Order of two Bloch levels at A in a tetragonal lattice with space group P4̄n2

A particle in the infinite continuum has H = −∇² + V, with

V = 0.2 C₁ + 0.2 C₂ − 0.3 C₃ + 0.2 C₄
C₁ = cos x cos z + cos y cos z
C₂ = cos x sin z − cos y sin z
C₃ = sin x sin y sin z
C₄ = cos 2z

The coordinates are the phases bᵢ·r of the cell's reciprocal basis, so ∇² = ∂x² + ∂y² + 0.75∂z², with energies in units of ħ²b₁²/2m. Reciprocal vectors G = (h, j, l) have integer entries, and |G|² = h² + j² + 0.75l².

At Bloch vector k = (1/2, 1/2, 1/2), sector A is even under (x, y, z) → (−x + π, y + π, z + π) and (−y + π, −x + π, −z + π). Sector B is even under (x + π, −y + π, z + π), and odd under (y, −x, −z). Bound their lowest levels, E_A and E_B, and Δ = E_B − E_A.

Bounds are rounded outwards (lower ones down, upper ones up), and each term in a sum's upper bound is rounded up. Percentages and bounds on Δ come from the printed numbers.

Term by term V ≥ −(0.2×2 + 0.2×2 + 0.3×1 + 0.2×1) = −1.3, and subdividing the cell proves V ≥ v = −0.634.

Sector A has symmetrized waves of kinetic energy 0.6875, 2.1875, 2.6875, …, of which nine are needed.

function | kinetic energy t | mean square
f₁ = cos(x/2) cos(y/2) cos(z/2) + sin(x/2) sin(y/2) sin(z/2) | 0.6875 | 1/4
f₂ = cos(x/2) cos(y/2) cos(3z/2) − sin(x/2) sin(y/2) sin(3z/2) | 2.1875 | 1/4
f₃ = cos(3x/2 + y/2) cos(z/2) − cos(3x/2 − y/2) sin(z/2) + cos(x/2 + 3y/2) sin(z/2) + cos(x/2 − 3y/2) cos(z/2) | 2.6875 | 1
f₄ = cos(3x/2 + y/2) sin(z/2) + cos(3x/2 − y/2) cos(z/2) + cos(x/2 + 3y/2) cos(z/2) − cos(x/2 − 3y/2) sin(z/2) | 2.6875 | 1
f₅ = cos(3x/2 + y/2) cos(3z/2) + cos(3x/2 − y/2) sin(3z/2) − cos(x/2 + 3y/2) sin(3z/2) + cos(x/2 − 3y/2) cos(3z/2) | 4.1875 | 1
f₆ = cos(3x/2 + y/2) sin(3z/2) − cos(3x/2 − y/2) cos(3z/2) − cos(x/2 + 3y/2) cos(3z/2) − cos(x/2 − 3y/2) sin(3z/2) | 4.1875 | 1
f₇ = cos(3x/2) cos(3y/2) cos(z/2) + sin(3x/2) sin(3y/2) sin(z/2) | 4.6875 | 1/4
f₈ = cos(x/2) cos(y/2) cos(5z/2) + sin(x/2) sin(y/2) sin(5z/2) | 5.1875 | 1/4
f₉ = cos(3x/2) cos(3y/2) cos(3z/2) − sin(3x/2) sin(3y/2) sin(3z/2) | 6.1875 | 1/4

C₁f₁ = (1/2) f₁ + (1/2) f₂ + (1/8) f₃ + (1/8) f₄ + (1/8) f₅ − (1/8) f₆
C₂f₁ = −(1/8) f₃ + (1/8) f₄ + (1/8) f₅ + (1/8) f₆
C₃f₁ = (1/8) f₁ − (1/8) f₂ − (1/16) f₃ − (1/16) f₄ + (1/16) f₅ − (1/16) f₆ + (1/8) f₇ − (1/8) f₉
C₄f₁ = (1/2) f₂ + (1/2) f₈
Vf₁ = 0.0625 f₁ + 0.2375 f₂ + 0.01875 f₃ + 0.06875 f₄ + 0.03125 f₅ + 0.01875 f₆ − 0.0375 f₇ + 0.1 f₈ + 0.0375 f₉

So f₁ has energy θ = 0.6875 + 0.0625 = 0.75, and squared couplings (after normalization) w₂ = 0.2375² = 361/6400, w₃ = 0.01875²×4 = 9/6400, w₄ = 0.06875²×4 = 121/6400, w₅ = 0.03125²×4 = 1/256, w₆ = 0.01875²×4 = 9/6400, w₇ = 0.0375² = 9/6400, w₈ = 0.1² = 0.01 and w₉ = 0.0375² = 9/6400. W = V − v is nonnegative with mean 0.6965 in f₁, so Cauchy–Schwarz gives W ≥ |Wf₁⟩⟨Wf₁|/⟨f₁, Wf₁⟩ (Aronszajn). This rank-one term lifts the lowest level of −∇² + v from 0.0535 to at least E, for any E between that and the next level, 1.5535, at which Σ w/(t + v − E) ≤ 0.6965²/(E − 0.0535) − 0.6965. At E = 0.674 the left side is (361/6400)/0.8795 + 0.0203125/1.3795 + 0.0053125/2.8795 + (9/6400)/3.3795 + 0.01/3.8795 + (9/6400)/4.8795 ≤ 0.0642 + 0.0148 + 0.0019 + 0.0005 + 0.0026 + 0.0003 = 0.0843 and the right is at least 0.0853, so E_A ≥ 0.674. V averages 0 in f₂, so f₁ + u f₂ has energy (0.75 + 0.475 u + 2.1875 u²)/(1 + u²), and u = −0.16 gives E_A ≤ 0.712.

Sector B starts at t = 0.6875, 2.1875, 2.6875, …, of which nine are needed.

function | t | mean square
g₁ = cos(x/2) cos(y/2) sin(z/2) − sin(x/2) sin(y/2) cos(z/2) | 0.6875 | 1/4
g₂ = cos(x/2) cos(y/2) sin(3z/2) + sin(x/2) sin(y/2) cos(3z/2) | 2.1875 | 1/4
g₃ = cos(3x/2 + y/2) cos(z/2) − cos(3x/2 − y/2) sin(z/2) − cos(x/2 + 3y/2) sin(z/2) − cos(x/2 − 3y/2) cos(z/2) | 2.6875 | 1
g₄ = cos(3x/2 + y/2) sin(z/2) + cos(3x/2 − y/2) cos(z/2) − cos(x/2 + 3y/2) cos(z/2) + cos(x/2 − 3y/2) sin(z/2) | 2.6875 | 1
g₅ = cos(3x/2 + y/2) cos(3z/2) + cos(3x/2 − y/2) sin(3z/2) + cos(x/2 + 3y/2) sin(3z/2) − cos(x/2 − 3y/2) cos(3z/2) | 4.1875 | 1
g₆ = cos(3x/2 + y/2) sin(3z/2) − cos(3x/2 − y/2) cos(3z/2) + cos(x/2 + 3y/2) cos(3z/2) + cos(x/2 − 3y/2) sin(3z/2) | 4.1875 | 1
g₇ = cos(3x/2) cos(3y/2) sin(z/2) − sin(3x/2) sin(3y/2) cos(z/2) | 4.6875 | 1/4
g₈ = cos(x/2) cos(y/2) sin(5z/2) − sin(x/2) sin(y/2) cos(5z/2) | 5.1875 | 1/4
g₉ = cos(3x/2) cos(3y/2) sin(3z/2) + sin(3x/2) sin(3y/2) cos(3z/2) | 6.1875 | 1/4

C₁g₁ = −(1/2) g₁ + (1/2) g₂ + (1/8) g₃ − (1/8) g₄ + (1/8) g₅ + (1/8) g₆
C₂g₁ = (1/8) g₃ + (1/8) g₄ − (1/8) g₅ + (1/8) g₆
C₃g₁ = −(1/8) g₁ − (1/8) g₂ − (1/16) g₃ + (1/16) g₄ + (1/16) g₅ + (1/16) g₆ − (1/8) g₇ − (1/8) g₉
C₄g₁ = −(1/2) g₂ + (1/2) g₈
Vg₁ = −0.0625 g₁ + 0.0375 g₂ + 0.06875 g₃ − 0.01875 g₄ − 0.01875 g₅ + 0.03125 g₆ + 0.0375 g₇ + 0.1 g₈ + 0.0375 g₉

Here θ = 0.6875 − 0.0625 = 0.625, and w₂ = 0.0375² = 9/6400, w₃ = 0.06875²×4 = 121/6400, w₄ = 0.01875²×4 = 9/6400, w₅ = 0.01875²×4 = 9/6400, w₆ = 0.03125²×4 = 1/256, w₇ = 0.0375² = 9/6400, w₈ = 0.1² = 0.01 and w₉ = 0.0375² = 9/6400. Now W has mean 0.5715, and E = 0.604 lies between 0.0535 and 1.5535. The sum is (9/6400)/0.9495 + 0.0203125/1.4495 + 0.0053125/2.9495 + (9/6400)/3.4495 + 0.01/3.9495 + (9/6400)/4.9495 ≤ 0.0015 + 0.0141 + 0.0019 + 0.0005 + 0.0026 + 0.0003 = 0.0209, against 0.5715²/0.5505 − 0.5715 ≥ 0.0218, so E_B ≥ 0.604. V averages 0.0875 in g₃, so g₁ + u g₃ has energy (0.625 + 0.55 u + 11.1 u²)/(1 + 4 u²), and u = −0.032 gives E_B ≤ 0.617.

So far −0.108 ≤ Δ ≤ −0.057, which already puts B lower. Now let P project on a sector's n functions of least kinetic energy, listed above or not. Ritz's upper bound ignores the rest. Schur's lower bound keeps the couplings to them, but lowers V to −0.634 among them. Aronszajn's lowers W = V + 0.634 ≥ 0 to WP(PWP)⁻¹PW, and also bounds the second level, which Temple's inequality needs.

sector | n | Ritz (upper) | Schur | Aronszajn | Temple | (upper − best lower)/splitting | time
A | 1 | 0.750 | 0.666 | 0.674 | 0.647 | 88% | 4 ms
A | 4 | 0.7010 | 0.6958 | 0.6959 | 0.6891 | 5.9% | 5 ms
A | 9 | 0.69682 | 0.69656 | 0.69657 | 0.69578 | 0.29% | 5 ms
A | 21 | 0.6965915 | 0.6965894 | 0.6965894 | 0.6965763 | 0.0024% | 6 ms
A | 48 | 0.69658953 | 0.69658951 | 0.69658951 | 0.69658947 | 2.3×10⁻⁵% | 8 ms
B | 1 | 0.625 | 0.604 | 0.605 | 0.582 | 23% | 5 ms
B | 4 | 0.6147 | 0.6095 | 0.6096 | 0.6028 | 5.9% | 5 ms
B | 9 | 0.610262 | 0.610240 | 0.610241 | 0.610161 | 0.024% | 4 ms
B | 21 | 0.6102447 | 0.6102424 | 0.6102424 | 0.6102287 | 0.0027% | 5 ms
B | 48 | 0.61024257 | 0.61024256 | 0.61024256 | 0.61024255 | 1.2×10⁻⁵% | 9 ms

Hence −0.08634697 ≤ Δ ≤ −0.08634694, and B is lower. Among all the levels at this k (uncertified), E_A is band 5 and E_B is band 4.

First-order perturbation theory gives Δ = −0.125. Second order gives 0.75 − (361/6400)/1.5 − 0.0203125/2 − 0.0053125/3.5 − (9/6400)/4 − 0.01/4.5 − (9/6400)/5.5 ≈ 0.69789 for A, which is provably too high, by about 1.5% of |Δ|. For B it gives 0.625 − (9/6400)/1.5 − 0.0203125/2 − 0.0053125/3.5 − (9/6400)/4 − 0.01/4.5 − (9/6400)/5.5 ≈ 0.60956, which is provably too low, by about 0.79% of |Δ|.

Against E_B ≈ 0.61024257, at n = 9 the Ritz value, 0.61026197, is 0.00001940 too high and the Schur bound, 0.61024094, is 0.00000163 too low. The omitted part of the state has mean kinetic energy 8.4 and mean potential −0.04 (uncertified), where the bound assumes −0.634. Giving every omitted function the least of their kinetic energies, 6.6875, makes the Schur bound 0.61023311, which multiplies its error by 5.8. Using the floor −1.3 instead makes the Schur bound 0.61023875, which multiplies its error by 2.3.